Density-matrix bounds for ammonia oxide (H₃NO) as the N–O bond stretches, (8e, 8o)

The model geometry is C3v, with these bond lengths in Å: N–O 1.31; each N–H 1.05. Angle: H1–N–H2 103°. From there N–O is set to r = 1.1, 1.31, 1.6, 1.9, 2.2, 2.6 and 3.3 Å, the pieces moving rigidly. At each point H is the Coulomb Hamiltonian of 8 electrons in the 8 natural orbitals of a ¹A′ CASSCF/cc-pVDZ solution, with 5 inner orbitals (4 a′, 1 a″) kept full. This finite model is defined by its integrals in double precision, and its lower bounds say nothing about the continuum.

Orbitals at 1.31 Å (Cs labels; main atomic weights):
1 (a′): σ(N–O, N–H); N 2s 57%, H 1s 31%
2 (a′): σ(N–H1); N 2p 61%, H1 1s 25%
3 (a″): σ(N–H2, N–H3); N 2p 61%, H2/H3 1s 38%
4 (a′): σ(N–O); N 2p 48%, O 2p 42%
5 (a′): σ*(N–O); O 2p 46%, N 2p 25%, non-valence 10%
6 (a′): σ*(N–H1); H1 1s 37%, N 2p 32%, non-valence 10%
7 (a″): σ*(N–H2, N–H3); H2/H3 1s 56%, N 2p 32%, non-valence 10%
8 (a′): σ*(N–H); H 1s 55%, N 2s 25%

E(r) is H's lowest singlet eigenvalue, in millihartree (mEh) from −130.945 hartree. The correlation energy will mean its depth below the restricted Hartree–Fock solution of H that is reached from Φ, the closed-shell determinant of these orbitals with most weight in that state. How do the lower bounds hold up along this path, and do MP2 or coupled cluster fall below them?

Energy bounds are rounded outwards (lower ones down, upper ones up), and MP2, CCSD and CCSD(T) energies towards E. The bounds' gaps, and the percentages that follow, come from the printed numbers.

⟨H⟩ is linear in the one- and two-electron density matrices (the moments), so its minimum under conditions that every state obeys is a lower bound, here certified in interval arithmetic. The minimizing moments are called the optimum. With annihilators a, occupations n = a†a and their total N, ⟨B†B⟩ ≥ 0 for any linear combination B of monomials aa (D), a†a† (Q) or a†a (G). For aaa (T1) or a†aa (T2), the three-electron terms cancel in ⟨B†B + BB†⟩ ≥ 0. The moments are spin-invariant, and obey the sum rules ⟨X(N − 8)⟩ = ⟨XS_z⟩ = 0 for X = 1 or a†a.

Full CI gives the trial state Ψ (¹A′), which is numerically exact, so the gaps below are the lower bounds' own slack.
r | natural occupations | weight of Φ | correlation energy | E ≤
1.1 Å | 1.99 1.98 1.98 1.98 0.02 0.02 0.02 0.01 | 0.96 | 102 | −36.800
1.31 Å | 1.98 1.97 1.97 1.97 0.03 0.02 0.02 0.02 | 0.95 | 116 | −115.932
1.6 Å | 1.98 1.97 1.97 1.95 0.05 0.03 0.03 0.02 | 0.94 | 126 | −108.252
1.9 Å | 1.98 1.97 1.97 1.96 0.04 0.03 0.03 0.02 | 0.94 | 122 | −77.109
2.2 Å | 1.98 1.97 1.97 1.97 0.03 0.03 0.03 0.02 | 0.95 | 116 | −52.734
2.6 Å | 1.98 1.98 1.97 1.97 0.03 0.03 0.02 0.02 | 0.95 | 112 | −35.319
3.3 Å | 1.99 1.98 1.97 1.97 0.03 0.03 0.02 0.02 | 0.96 | 109 | −24.389

Lower bounds, with each gap as a share of the correlation energy:
r | DQ | DQG | DQG+T1 | DQG+T1+T2
1.1 Å | −560 (513%) | −48.72 (12%) | −39.75 (2.9%) | −37.053 (0.25%)
1.31 Å | −749 (546%) | −130.91 (13%) | −119.75 (3.3%) | −116.300 (0.32%)
1.6 Å | −811 (558%) | −124.78 (13%) | −112.79 (3.6%) | −108.724 (0.37%)
1.9 Å | −800 (593%) | −92.88 (13%) | −81.62 (3.7%) | −77.593 (0.40%)
2.2 Å | −762 (611%) | −66.81 (12%) | −56.86 (3.6%) | −53.162 (0.37%)
2.6 Å | −716 (608%) | −48.34 (12%) | −39.23 (3.5%) | −35.697 (0.34%)
3.3 Å | −682 (603%) | −36.94 (12%) | −28.24 (3.5%) | −24.742 (0.32%)
mean seconds | 0.3 | 0.7 | 1.5 | 9.8

Next is the DQG optimum, uncertified. An eigenvalue is the least value of a condition's mean square over B with coefficients of norm 1 (– if above −10⁻⁵).
r | DQG gap | largest difference from Ψ's occupations | T1 eigenvalue | T2 eigenvalue | gap closed by T1
1.1 Å | 11.92 | 0.0036 | −0.0063 | −0.010 | 75%
1.31 Å | 14.978 | 0.0072 | −0.0084 | −0.015 | 75%
1.6 Å | 16.528 | 0.0074 | −0.010 | −0.016 | 73%
1.9 Å | 15.771 | 0.0072 | −0.0095 | −0.016 | 71%
2.2 Å | 14.076 | 0.0067 | −0.0081 | −0.013 | 71%
2.6 Å | 13.021 | 0.0061 | −0.0070 | −0.011 | 70%
3.3 Å | 12.551 | 0.0055 | −0.0065 | −0.0098 | 69%

At 1.31 Å, Ψ has the leading weights |22220000⟩ 0.953, |22202000⟩ 0.0077, |20220200⟩ 0.0048 (digits are occupations of that point's natural orbitals, in order). The DQG optimum violates T2, for example on orbitals 1 [σ(N–O, N–H)], 4 [σ(N–O)], 5 [σ*(N–O)] and 8 [σ*(N–H)]. Take B₁ = a†₁↓a₈↑a₅↑, B₂ = a†₈↓a₅↑a₄↑ and B₃ = a†₈↓a₈↑a₁↑ (braces are anticommutators).
rounded mean of | Ψ | DQG
{B₁†, B₁} = (1−n₁↓)n₅↑n₈↑ + n₁↓(1−n₅↑)(1−n₈↑) = n₁↓ − n₁↓n₅↑ − n₁↓n₈↑ + n₅↑n₈↑ | 0.9727 | 0.9800
{B₂†, B₂} = n₄↑n₅↑(1−n₈↓) + (1−n₄↑)(1−n₅↑)n₈↓ | 0.0025 | 0.0018
{B₃†, B₃} = n₁↑n₈↑(1−n₈↓) + (1−n₁↑)(1−n₈↑)n₈↓ | 0.0041 | 0.0012
{B₁†, B₂} = −[n₅↑ + (1−n₅↑)]a†₈↑a†₈↓a₄↑a₁↓ = −a†₈↑a†₈↓a₄↑a₁↓ | −0.0222 | −0.0433
{B₁†, B₃} = −[n₈↑ + (1−n₈↑)]a†₅↑a†₈↓a₁↓a₁↑ = −a†₅↑a†₈↓a₁↓a₁↑ | 0.0029 | −0.0381
{B₂†, B₃} = [(1−n₈↓) + n₈↓]a†₄↑a†₅↑a₈↑a₁↑ = a†₄↑a†₅↑a₈↑a₁↑ | −0.0006 | −0.0006
For B = B₁ + 8B₂ + 8B₃, the last column gives ⟨B†B + BB†⟩ = 0.9800 + 64×0.0018 + 64×0.0012 − 16×0.0433 − 16×0.0381 − 128×0.0006 = −0.2072, against 1.0095 in Ψ. Alone, this 3×3 block gives E ≥ −130.67, closing 1.6% of the gap.

That optimum also violates T1, for example on orbitals 1 [σ(N–O, N–H)], 4 [σ(N–O)], 5 [σ*(N–O)] and 8 [σ*(N–H)]. Take B₁ = a₄↑a₁↓a₁↑ and B₂ = a₈↓a₅↑a₄↑.
rounded mean of | Ψ | DQG
{B₁†, B₁} = n₁↑n₁↓n₄↑ + (1−n₁↑)(1−n₁↓)(1−n₄↑) = 1 − n₁↑ − n₁↓ − n₄↑ + n₁↑n₁↓ + n₁↑n₄↑ + n₁↓n₄↑ | 0.9734 | 0.9831
{B₂†, B₂} = n₄↑n₅↑n₈↓ + (1−n₄↑)(1−n₅↑)(1−n₈↓) | 0.0015 | −0.0005
{B₁†, B₂} = [n₄↑ + (1−n₄↑)]a†₁↑a†₁↓a₈↓a₅↑ = a†₁↑a†₁↓a₈↓a₅↑ | −0.0029 | 0.0381
The last column's −0.0005 for B₂ is already impossible, and the cross term makes it worse. For B = B₁ − 15B₂, ⟨B†B + BB†⟩ = 0.9831 − 225×0.0005 − 30×0.0381 = −0.2724, against 1.3979 in Ψ. Alone, this 2×2 block gives E ≥ −130.75, closing 1.1% of the gap.

At 1.6 Å, where the DQG gap is largest in mEh, Ψ has the leading weights |22220000⟩ 0.942, |22202000⟩ 0.017, |20220200⟩ 0.0048. The DQG optimum violates T1, for example on orbitals 1 [σ(N–H)], 4 [σ(N–O)], 5 [σ*(N–O)] and 8 [σ*(N–H)]. Take B₁ = a₄↑a₁↓a₁↑ and B₂ = a₈↓a₅↑a₄↑.
rounded mean of | Ψ | DQG
{B₁†, B₁} = n₁↑n₁↓n₄↑ + (1−n₁↑)(1−n₁↓)(1−n₄↑) = 1 − n₁↑ − n₁↓ − n₄↑ + n₁↑n₁↓ + n₁↑n₄↑ + n₁↓n₄↑ | 0.9629 | 0.9718
{B₂†, B₂} = n₄↑n₅↑n₈↓ + (1−n₄↑)(1−n₅↑)(1−n₈↓) | 0.0013 | −0.0004
{B₁†, B₂} = [n₄↑ + (1−n₄↑)]a†₁↑a†₁↓a₈↓a₅↑ = a†₁↑a†₁↓a₈↓a₅↑ | −0.0027 | −0.0446
The last column's −0.0004 for B₂ is already impossible, and the cross term makes it worse. For B = B₁ + 13B₂, ⟨B†B + BB†⟩ = 0.9718 − 169×0.0004 − 26×0.0446 = −0.2554, against 1.1124 in Ψ. Alone, this 2×2 block gives E ≥ −124.49, closing 1.8% of the gap.

That optimum also violates T2, for example on orbitals 1 [σ(N–H)], 4 [σ(N–O)], 5 [σ*(N–O)] and 8 [σ*(N–H)]. Take B₁ = a†₈↓a₄↑a₁↑ and B₂ = a†₁↓a₅↑a₄↑.
rounded mean of | Ψ | DQG
{B₁†, B₁} = n₁↑n₄↑(1−n₈↓) + (1−n₁↑)(1−n₄↑)n₈↓ = n₈↓ + n₁↑n₄↑ − n₁↑n₈↓ − n₄↑n₈↓ | 0.9620 | 0.9703
{B₂†, B₂} = (1−n₁↓)n₄↑n₅↑ + n₁↓(1−n₄↑)(1−n₅↑) | 0.0015 | −0.0001
{B₁†, B₂} = [n₄↑ + (1−n₄↑)]a†₁↑a†₁↓a₈↓a₅↑ = a†₁↑a†₁↓a₈↓a₅↑ | −0.0027 | −0.0446
The last column's −0.0001 for B₂ is already impossible, and the cross term makes it worse. For B = B₁ + 14B₂, ⟨B†B + BB†⟩ = 0.9703 − 196×0.0001 − 28×0.0446 = −0.2981, against 1.1804 in Ψ. Alone, this 2×2 block gives E ≥ −124.58, closing 1.2% of the gap.

At 3.3 Å, Ψ has the leading weights |22220000⟩ 0.956, |21121010⟩ 0.0048, |21210110⟩ 0.0048. The DQG optimum violates T2, for example on orbitals 1 [σ(N–H)], 2 [on N] and 8 [outer]. Take B₁ = a†₈↓a₂↑a₁↑ and B₂ = a†₁↓a₈↑a₁↑.
rounded mean of | Ψ | DQG
{B₁†, B₁} = n₁↑n₂↑(1−n₈↓) + (1−n₁↑)(1−n₂↑)n₈↓ = n₈↓ + n₁↑n₂↑ − n₁↑n₈↓ − n₂↑n₈↓ | 0.9777 | 0.9800
{B₂†, B₂} = n₁↑(1−n₁↓)n₈↑ + (1−n₁↑)n₁↓(1−n₈↑) | 0.0024 | 0.0002
{B₁†, B₂} = [n₁↑ + (1−n₁↑)]a†₁↓a†₂↑a₈↓a₈↑ = a†₁↓a†₂↑a₈↓a₈↑ | 0.0223 | 0.0363
In the last column the cross term's size exceeds the Cauchy–Schwarz limit √(0.9800×0.0002) = 0.0140. For B = B₁ − 17B₂, ⟨B†B + BB†⟩ = 0.9800 + 289×0.0002 − 34×0.0363 = −0.1964, against 0.9131 in Ψ. Alone, this 2×2 block, the better of two tried, gives E ≥ −36.86, closing 0.6% of the gap.

MP2, CCSD (iterated from the CISD amplitudes) and CCSD(T) are floating-point values for the same H, on the restricted Hartree–Fock solution that Φ relaxes to.
r | HOMO–LUMO gap (hartree) | MP2 | CCSD | CCSD(T)
1.1 Å | 1.35 | −22.2 | −36.31 | −36.55
1.31 Å | 1.31 | −99.6 | −115.25 | −115.57
1.6 Å | 1.01 | −91.5 | −107.33 | −107.72
1.9 Å | 0.95 | −63.6 | −76.12 | −76.55
2.2 Å | 1.11 | −41.3 | −51.89 | −52.24
2.6 Å | 1.14 | −24.0 | −34.56 | −34.88
3.3 Å | 1.14 | −12.8 | −23.67 | −23.99
All the values shown lie above the upper bounds, and so above E.

One point's lower bound and another's upper bound enclose E(3.3 Å) − E(1.31 Å), which the trial energies put at 91.543.
conditions | at least | at most | width over that
DQG | −36.94 − (−115.932) = 78.992 | −24.389 − (−130.91) = 106.521 | 30%
DQG+T1 | −28.24 − (−115.932) = 87.692 | −24.389 − (−119.75) = 95.361 | 8.4%
DQG+T1+T2 | −24.742 − (−115.932) = 91.19 | −24.389 − (−116.300) = 91.911 | 0.79%
DQG+T1 proves that 1.31 Å is the lowest of these points in this orbital space, whereas DQG cannot rule out 1.6 Å.